A sum of squares for the cluster model in a field on an open chain of four sites

Each site has a spin ½ with Pauli matrices X, Y, Z, and a string is a product of these. Enclose the lowest eigenvalue E₀ of
  (a) H = −2X₁Z₂ − 2Z₁X₂Z₃ − 2Z₂X₃Z₄ − 2Z₃X₄ − Y₁ − Y₂ − Y₃ − Y₄
  (b) H = −2X₁Z₂ − Z₁X₂Z₃ − 2Z₂X₃Z₄ − Z₃X₄ − Y₁ − 3Y₂ − Y₃ − 3Y₄

Bounds are rounded outwards (lower ones down, upper ones up). Unless stated otherwise, percentages come from the rounded numbers as printed.

(a) Giving each term its own lowest eigenvalue, E₀ ≥ −12. The aim is to write the energy as a constant plus squares A†A, whose means cannot be negative. H is unchanged by the site permutation (1 4)(2 3). Average the ground state over the group that this generates, and write ≃ between operators that then have equal means. Then H ≃ −4X₁Z₂ − 4Z₁X₂Z₃ − 2Y₁ − 2Y₂. In A†A, two strings with real coefficients leave a cross term only if they commute, and a relative factor i reverses that. Take
  A₁ = 2Z₃X₄ + Y₄ − X₃Z₄ − Y₁Y₂Z₃ − Z₁Y₂Y₃Z₄
    A₁² = 8 − 4Y₃Y₄ − 4Y₁Y₂X₄ + 4Z₁Y₂X₃Y₄ − 2Y₁Y₂Z₃Y₄ + 2X₁X₃Z₄ ≃ 8 − 4Y₁Y₂ − 4Y₁Y₂X₄ + 4Y₁X₂Y₃Z₄ − 2Y₁Y₂Z₃Y₄ + 2Z₁X₂X₄
  A₂ = 10 − 4Z₂X₃Z₄ − 4Z₃X₄ − 2Y₃ − 2Y₄ − Y₁Y₂Z₃
    A₂² = 141 − 80Z₂X₃Z₄ − 80Z₃X₄ − 40Y₃ − 40Y₄ − 20Y₁Y₂Z₃ + 32Z₂Y₃Y₄ − 8Y₁X₂Y₃Z₄ + 8Y₁Y₂X₄ + 8Y₃Y₄ + 4Y₁Y₂Z₃Y₄ ≃ 141 − 80Z₁X₂Z₃ − 80X₁Z₂ − 40Y₂ − 40Y₁ + 12Y₁Y₂Z₃ − 8Y₁X₂Y₃Z₄ + 8Y₁Y₂X₄ + 8Y₁Y₂ + 4Y₁Y₂Z₃Y₄
Let W = 2A₁² + A₂², and compare it with the energy term by term:
operator | coefficient in W | in 20H
X₁Z₂ | −80 | −80
Z₁X₂Z₃ | −80 | −80
Y₁ | −40 | −40
Y₂ | −40 | −40
Y₁Y₂ | 2·(−4) + 8 = 0 | 0
Y₁Y₂X₄ | 2·(−4) + 8 = 0 | 0
Y₁X₂Y₃Z₄ | 2·4 − 8 = 0 | 0
Y₁Y₂Z₃Y₄ | 2·(−2) + 4 = 0 | 0
Z₁X₂X₄ | 2·2 = 4 | 0
Y₁Y₂Z₃ | 12 | 0
1 | 2·8 + 141 = 157 | 0
So 20H ≃ W − 157 − 4Z₁X₂X₄ − 12Y₁Y₂Z₃. As ⟨W⟩ ≥ 0 and no string's mean exceeds 1 in size, E₀ ≥ (−157 − 4 − 12)/20 = −8.65.

For an upper bound, start from the state with X₁Z₂ = Z₁X₂Z₃ = Z₃X₄ = Z₂X₃Z₄ = 1. With c = cos θ and s = sin θ, U = exp(iθG/2) has U†PU = cP + i·sPG if P anticommutes with G. Apply U in turn for
  G = Z₁Z₂, c₁ = 24/25, s₁ = −7/25
  G = Z₃Z₄, c₂ = 24/25, s₂ = −7/25
Only products of the fixed strings have nonzero means in the starting state, so ⟨X₁Z₂⟩ = ⟨Z₁X₂Z₃⟩ = c₁ = 24/25, ⟨Z₂X₃Z₄⟩ = ⟨Z₃X₄⟩ = c₂ = 24/25, ⟨Y₁⟩ = −s₁ = 7/25, ⟨Y₂⟩ = ⟨Y₃⟩ = 0, ⟨Y₄⟩ = −s₂ = 7/25. This gives ⟨H⟩ = −2·(24/25) − 2·(24/25) − 2·(24/25) − 2·(24/25) − 7/25 − 7/25 = −8.24.

Hence −8.65 ≤ E₀ ≤ −8.24, a gap of 5.0% of the trial energy's depth below the spectrum's mean (at 0). Numerically (uncertified) E₀ ≈ −8.4373, so the lower bound has 52% of the slack. Of the unrounded lower bound's slack in the ground state, in shares rounded to add up, the squares in turn hold 56%, 29%, and the leftover terms 15%.

(b) Term by term, E₀ ≥ −14. Take
  A₁ = 4Z₃ + 2iZ₂X₃Y₄ − 3Y₁Y₂Z₃
    A₁†A₁ = 29 − 16Z₂Y₃Y₄ − 24Y₁Y₂
  A₂ = 5 − 2X₁Z₂ − Z₁X₂Z₃ − Y₁ − 3Y₂
    A₂² = 40 − 20X₁Z₂ − 10Z₁X₂Z₃ − 10Y₁ − 30Y₂ + 4Y₁Y₂Z₃ + 6Y₁Y₂
  A₃ = 4Z₂ + 2iY₁X₂Z₃ − 3Z₂Y₃Y₄
    A₃†A₃ = 29 − 16Y₁Y₂Z₃ − 24Y₃Y₄
  A₄ = 5 − 2Z₂X₃Z₄ − Z₃X₄ − Y₃ − 3Y₄
    A₄² = 40 − 20Z₂X₃Z₄ − 10Z₃X₄ − 10Y₃ − 30Y₄ + 4Z₂Y₃Y₄ + 6Y₃Y₄
Let W = A₁†A₁ + 4A₂² + A₃†A₃ + 4A₄²:
operator | in W | in 40H
X₁Z₂ | 4·(−20) = −80 | −80
Z₁X₂Z₃ | 4·(−10) = −40 | −40
Z₂X₃Z₄ | 4·(−20) = −80 | −80
Z₃X₄ | 4·(−10) = −40 | −40
Y₁ | 4·(−10) = −40 | −40
Y₂ | 4·(−30) = −120 | −120
Y₃ | 4·(−10) = −40 | −40
Y₄ | 4·(−30) = −120 | −120
Z₂Y₃Y₄ | −16 + 4·4 = 0 | 0
Y₁Y₂ | −24 + 4·6 = 0 | 0
Y₁Y₂Z₃ | 4·4 − 16 = 0 | 0
Y₃Y₄ | −24 + 4·6 = 0 | 0
1 | 29 + 4·40 + 29 + 4·40 = 378 | 0
So 40H = W − 378. As ⟨W⟩ ≥ 0, E₀ ≥ −9.45.

For an upper bound, start from the state with Y₁ = Y₂ = Y₃ = Y₄ = 1. Apply U in turn for
  G = X₁X₂, c₁ = 15/17, s₁ = −8/17
  G = Z₂X₃X₄, c₂ = 24/25, s₂ = −7/25
  G = X₃X₄, c₃ = 40/41, s₃ = −9/41
  G = Z₁X₂X₃, c₄ = 40/41, s₄ = −9/41
Then ⟨X₁Z₂⟩ = −s₁ = 8/17, ⟨Z₁X₂Z₃⟩ = −c₂c₃s₄ = 1728/8405, ⟨Z₂X₃Z₄⟩ = −s₂c₃c₄ = 448/1681, ⟨Z₃X₄⟩ = −c₂s₃c₄ = 1728/8405, ⟨Y₁⟩ = c₁c₄ = 600/697, ⟨Y₂⟩ = c₁c₂c₄ = 576/697, ⟨Y₃⟩ = c₂c₃c₄ = 1536/1681, ⟨Y₄⟩ = c₂c₃ = 192/205. This gives ⟨H⟩ = −2·(8/17) − 1728/8405 − 2·(448/1681) − 1728/8405 − 600/697 − 3·(576/697) − 1536/1681 − 3·(192/205) ≤ −8.9489.

Hence −9.45 ≤ E₀ ≤ −8.9489, a gap of 5.6% of the trial energy's depth below the spectrum's mean (at 0). Numerically E₀ ≈ −9.1570, so the lower bound has 58% of the slack. The squares hold 24%, 34%, 6%, 36%.